Barta and Temple with polynomials for a linear-plus-quadratic potential in a disc

(a) A particle in the unit disc, with ψ = 0 on the boundary, has H = −∇² + V with V = 4r² − 20r (ħ²/2m = 1). E₀ is its lowest energy with angular momentum ℓ = 1. Enclose E₀.
(b) As in (a), with V = 8r² − 20r.
(c) As in (a), with V = 30r² − 20r.

Bounds are rounded outwards (lower ones down, upper ones up), the second level without V is rounded down, and energy variances are rounded up. Gaps and percentages come from the rounded numbers as printed.

(a) Writing ψ = re^(iθ)f(r) makes f a radial function in 4 dimensions, with ∇²f = f″ + 3f′/r and weight r³.

If f > 0 inside, Barta's inequality gives E₀ ≥ inf U, where U = Hf/f.

For f = (1 − r)(1 + r/2) = 1 − r/2 − r²/2, Hf = 3/(2r) + 4 − 20r + 14r² + 8r³ − 2r⁴, and
  r(1 − r)(2 + r)(U − 11/6) = 3 + 13r/3 − 229r²/6 + 179r³/6 + 16r⁴ − 4r⁵ = (r − 7/12)²[r²(34/3 − 4r) + 533r/12 + 313/54] + 4(r − 1/2)² + (215/7776 − 95r/5184) ≥ 0
so E₀ ≥ 11/6 > 1.833.

For f = (1 − r)(1 + r − 2r²/3) = 1 − 5r²/3 + 2r³/3, Hf = 40/3 − 30r + 4r² + 100r³/3 − 20r⁴ + 8r⁵/3, and
  (1 − r)(3 + 3r − 2r²)(U − 11/4) = 127/4 − 90r + 103r²/4 + 189r³/2 − 60r⁴ + 8r⁵ = (r − 5/8)²[8r(r − 25/8)² + (649/8 − 197r/4)] + 31/512 + 65r/512 + r²/4 ≥ 0
so E₀ ≥ 11/4 = 2.75.

Without V the second level of this sector is j² > 49, with j the second zero of the Bessel function of order 1. As
  V + 16 = 16 − 20r + 4r² = (1 − r)(16 − 4r) ≥ 0
H's second level is E₁ ≥ 49 − 16 = 33 = ρ. If E₁ ≥ ρ, then (H − E₀)(H − ρ) ≥ 0, so a state of mean energy η < ρ and variance σ² gives Temple's bounds η − σ²/(ρ − η) ≤ E₀ ≤ η.

For f = 1 + r/2 − 3r² + 3r³/2, (H − 5)f = −3/(2r) + 19 − 45r + 9r² + 109r³/2 − 42r⁴ + 6r⁵. Averaging over the normalized measure, ⟨rⁿ⟩ = 4/(n + 4). Then
  ‖f‖² = ⟨1 + r − 23r²/4 + 21r⁴/2 − 9r⁵ + 9r⁶/4⟩ = 1 + 4/5 − 23/6 + 21/4 − 4 + 9/10 = 7/60
  (f, (H − 5)f) = ⟨−3/(2r) + 73/4 − 31r − 291r²/4 + 445r³/2 − 437r⁴/4 − 165r⁵ + 843r⁶/4 − 81r⁷ + 9r⁸⟩ = −2 + 73/4 − 124/5 − 97/2 + 890/7 − 437/8 − 220/3 + 843/10 − 324/11 + 3 = −37/1848
  ‖(H − 5)f‖² = ⟨9/(4r²) − 57/r + 496 − 1737r + 4407r²/2 + 1387r³ − 6438r⁴ + 4989r⁵ + 6697r⁶/4 − 4470r⁷ + 2418r⁸ − 504r⁹ + 36r¹⁰⟩ = 9/2 − 76 + 496 − 6948/5 + 1469 + 5548/7 − 3219 + 6652/3 + 6697/10 − 17880/11 + 806 − 2016/13 + 72/7 = 3889/15015
so η = 5 + (−37/1848)/(7/60) = 5205/1078 and σ² = (3889/15015)/(7/60) − (185/1078)² < 2.2. Thus E₀ ≥ 5205/1078 − 2.2/(33 − 5205/1078) > 4.750.

So 4.750 ≤ E₀ ≤ 4.829, a gap of 0.53% of the kinetic energy (14.9). Numerically (uncertified) E₀ ≈ 4.7714. On the same scale the lower bounds 1.833, 2.750 and 4.750 miss it by 20%, 14% and 0.14%, and the upper by 0.39%.

(b) For f = (1 − r)(1 + r/3) = 1 − 2r/3 − r²/3, Hf = 2/r + 8/3 − 20r + 64r²/3 + 4r³/3 − 8r⁴/3, and
  r(1 − r)(3 + r)(U − 3) = 6 − r − 54r² + 67r³ + 4r⁴ − 8r⁵ = r(r − 3/5)²[(1 − r)(68/5 + 8r) + 1239/25] + (2976/125)(r − 1/2)² + 6/125 + 44r/625 ≥ 0
so E₀ ≥ 3.

For f = (1 − r)(1 + r − r²) = 1 − 2r² + r³, Hf = 16 − 35r + 8r² + 40r³ − 36r⁴ + 8r⁵, and
  (1 − r)(1 + r − r²)(U − 29/6) = 67/6 − 35r + 53r²/3 + 211r³/6 − 36r⁴ + 8r⁵ = (r − 2/3)²[8r(r − 19/12)² + (3257/138 − 200r/9)] + (3025/1242)(r − 29/55)² ≥ 0
so E₀ ≥ 29/6 > 4.8333.

As
  V + 12 = 12 − 20r + 8r² = (1 − r)(12 − 8r) ≥ 0
H's second level is E₁ ≥ 49 − 12 = 37 = ρ.

For f = 1 + r/2 − 3r² + 3r³/2, (H − 6)f = −3/(2r) + 18 − 91r/2 + 16r² + 55r³ − 54r⁴ + 12r⁵. Averaging over the normalized measure, ⟨rⁿ⟩ = 4/(n + 4). Then
  ‖f‖² = ⟨1 + r − 23r²/4 + 21r⁴/2 − 9r⁵ + 9r⁶/4⟩ = 1 + 4/5 − 23/6 + 21/4 − 4 + 9/10 = 7/60
  (f, (H − 6)f) = ⟨−3/(2r) + 69/4 − 32r − 63r² + 453r³/2 − 571r⁴/4 − 156r⁵ + 501r⁶/2 − 117r⁷ + 18r⁸⟩ = −2 + 69/4 − 128/5 − 42 + 906/7 − 571/8 − 208/3 + 501/5 − 468/11 + 6 = 229/9240
  ‖(H − 6)f‖² = ⟨9/(4r²) − 54/r + 921/2 − 1686r + 9925r²/4 + 686r³ − 6729r⁴ + 7106r⁵ + 205r⁶ − 5556r⁷ + 4236r⁸ − 1296r⁹ + 144r¹⁰⟩ = 9/2 − 72 + 921/2 − 6744/5 + 9925/6 + 392 − 6729/2 + 28424/9 + 82 − 22224/11 + 1412 − 5184/13 + 288/7 = 4454/45045
so η = 6 + (229/9240)/(7/60) = 6697/1078 and σ² = (4454/45045)/(7/60) − (229/1078)² < 0.803. Thus E₀ ≥ 6697/1078 − 0.803/(37 − 6697/1078) > 6.1863.

So 6.1863 ≤ E₀ ≤ 6.2125, a gap of 0.18% of the kinetic energy (14.8). Numerically (uncertified) E₀ ≈ 6.19702. On the same scale the lower bounds 3.0000, 4.8333 and 6.1863 miss it by 22%, 9.2% and 0.072%, and the upper by 0.10%.

(c) For f = (1 − r)(1 − 3r/5) = 1 − 8r/5 + 3r²/5, Hf = 24/(5r) − 24/5 − 20r + 62r² − 60r³ + 18r⁴, and
  r(5 − 3r)(U − 11) = 24 − 55r − 67r² + 210r³ − 90r⁴ = (r − 1/2)²[r(120 − 90r) + 46/3] + (361/6)(r − 11/19)² ≥ 0
so E₀ ≥ 11.

As
  V + 10/3 = 10/3 − 20r + 30r² = 30(r − 1/3)² ≥ 0
H's second level is E₁ ≥ 49 − 10/3 > 45 = ρ.

For f = 1 − r/2 − 3r²/2 + r³, (H − 14)f = 3/(2r) − 2 − 28r + 61r² + r³ − 65r⁴ + 30r⁵. Averaging over the normalized measure, ⟨rⁿ⟩ = 4/(n + 4). Then
  ‖f‖² = ⟨1 − r − 11r²/4 + 7r³/2 + 5r⁴/4 − 3r⁵ + r⁶⟩ = 1 − 4/5 − 11/6 + 2 + 5/8 − 4/3 + 2/5 = 7/120
  (f, (H − 14)f) = ⟨3/(2r) − 11/4 − 117r/4 + 159r²/2 + 21r³/2 − 185r⁴ + 122r⁵ + 167r⁶/2 − 110r⁷ + 30r⁸⟩ = 2 − 11/4 − 117/5 + 53 + 6 − 185/2 + 488/9 + 167/5 − 40 + 10 = −1/36
  ‖(H − 14)f‖² = ⟨9/(4r²) − 6/r − 80 + 295r + 543r² − 3615r³ + 4015r⁴ + 3642r⁵ − 9609r⁶ + 3530r⁷ + 4285r⁸ − 3900r⁹ + 900r¹⁰⟩ = 9/2 − 8 − 80 + 236 + 362 − 14460/7 + 4015/2 + 4856/3 − 19218/5 + 14120/11 + 4285/3 − 1200 + 1800/7 = 179/385
so η = 14 + (−1/36)/(7/120) = 284/21 and σ² = (179/385)/(7/120) − (10/21)² < 7.75. Thus E₀ ≥ 284/21 − 7.75/(45 − 284/21) > 13.277.

So 13.277 ≤ E₀ ≤ 13.524, a gap of 1.7% of the kinetic energy (14.8). Numerically (uncertified) E₀ ≈ 13.5013. On the same scale the lower bounds 11.000 and 13.277 miss it by 17% and 1.5%, and the upper by 0.15%.